Laser alignment of 3,4-dimethylfuran at 20 GW/cm²

Treat 3,4-dimethylfuran (SMILES Cc1cocc1C) as a rigid rotor with polarizabilities 12.51, 12.36 and 7.68 Å³ along its principal axes of inertia a, b and c (B3LYP/def2-SVPD), in a linearly polarized, nonresonant laser. With no angular momentum about the polarization, a state is a function of the polarization's direction n = (x, y, z) in that frame. In GHz, with L = −i n×∇ on the unit sphere, rounded rotational constants, a coupling of 0.3163 per Å³·GW/cm² and an isotropic shift dropped,

H = 3.64 L_x² + 3.09 L_y² + 1.71 L_z² − 30.6x² − 29.6y².

Ignoring nuclear spin, bound the ground level E, the distance δ to the lowest level that is odd under n → −n, and the alignment ⟨x²⟩. All claims are about this model, not about experiment.

Bounds, including derived ones, are rounded outwards (lower ones down, upper ones up). Percentages come from the printed numbers.

Write X = x², Y = y² and Z = z², so that X + Y + Z = 1. Since ‖(iL_x − w·yz)ψ‖² ≥ 0, L_x² ≥ w(Z − Y) − w²YZ for any real w, and cyclically for the other axes. The choices w = (−1.85, 2.22, −0.37) give

3.64 L_x² ≥ −6.734(Z − Y) − 12.4579YZ,
3.09 L_y² ≥ 6.8598(X − Z) − 15.228756ZX,
1.71 L_z² ≥ −0.6327(Y − X) − 0.234099XY,

so H ≥ U ≈ −23.1075X − 23.4987Y − 13.5938Z − 12.4579YZ − 15.2288ZX − 0.2341XY. A quadratic on a triangle is lowest at a corner, or at a stationary point of an edge or of the inside. The corners give −23.1075, −23.4987 and −13.5938, and the stationary points −23.6295 at (0, 0.898, 0.102), −23.6437 at (0.812, 0, 0.188) and −23.6547 at (0.49, 0.358, 0.152). Hence E ≥ −23.655, where the potential alone gives −30.6.

The table shows what each square is worth, with the other w's optimized again. If the w's add to zero, U is the local energy of the exponential of a quadratic form, as in Barta's method. Slack is the distance to the best upper bound below, −22.97721085, relative to the zero-point energy 7.62.

choice | bound | slack
all three free | −23.655 | 8.9%
sum zero: (−1.85, 2.22, −0.37) | −23.655 | 8.9%
without 3.64 L_x² | −26.76 | 50%
without 3.09 L_y² | −27.10 | 54%
without 1.71 L_z² | −23.973 | 13%

Here the third free parameter gains almost nothing over Barta's form.

From above, a constant has energy −60.2/3, so E ≤ −20.066, too high by 38% of the zero-point energy. To converge, keep the spherical harmonics of one parity up to degree J (Ritz's upper bound), and among the rest replace the potential by −30.6. That lowers H and leaves only degree J + 2 coupled, while higher degrees lie above 1.71(J + 4)(J + 5) − 30.6.

J (even, odd) | E | odd level | δ | time
0, 1 | [−25.5, −20.0] | [−21.1, −19.4] | [−1.1, 6.1] | 10 ms
2, 3 | [−22.998, −22.901] | [−20.521, −20.505] | [2.38, 2.50] | 10 ms
4, 5 | [−22.97727, −22.97679] | [−20.518365, −20.518319] | [2.45842, 2.45896] | 20 ms
6, 7 | [−22.97721159, −22.97721085] | [−20.518361105, −20.518361056] | [2.45884, 2.45886] | 20 ms

This passes the three squares at J = 2. Without the laser δ would be 4.8, so it is now 0.51 of that. E is concave in the coefficient 30.6 of −x², with slope −⟨x²⟩. It is at least −22.8434 at 30.3 and −23.1128 at 30.9, and at most −22.9772 midway. So (−22.8434 + 22.9772)/0.3 ≤ ⟨x²⟩ ≤ (−22.9772 + 23.1128)/0.3, and the a axis of 3,4-dimethylfuran has 0.4460 ≤ ⟨x²⟩ ≤ 0.4520. The last Ritz state has means (0.449, 0.379, 0.172) for (X, Y, Z), uncertified.

Gaps and ratios use the printed bounds unless stated. Intermediate decimals and uncertified values are each rounded from full precision.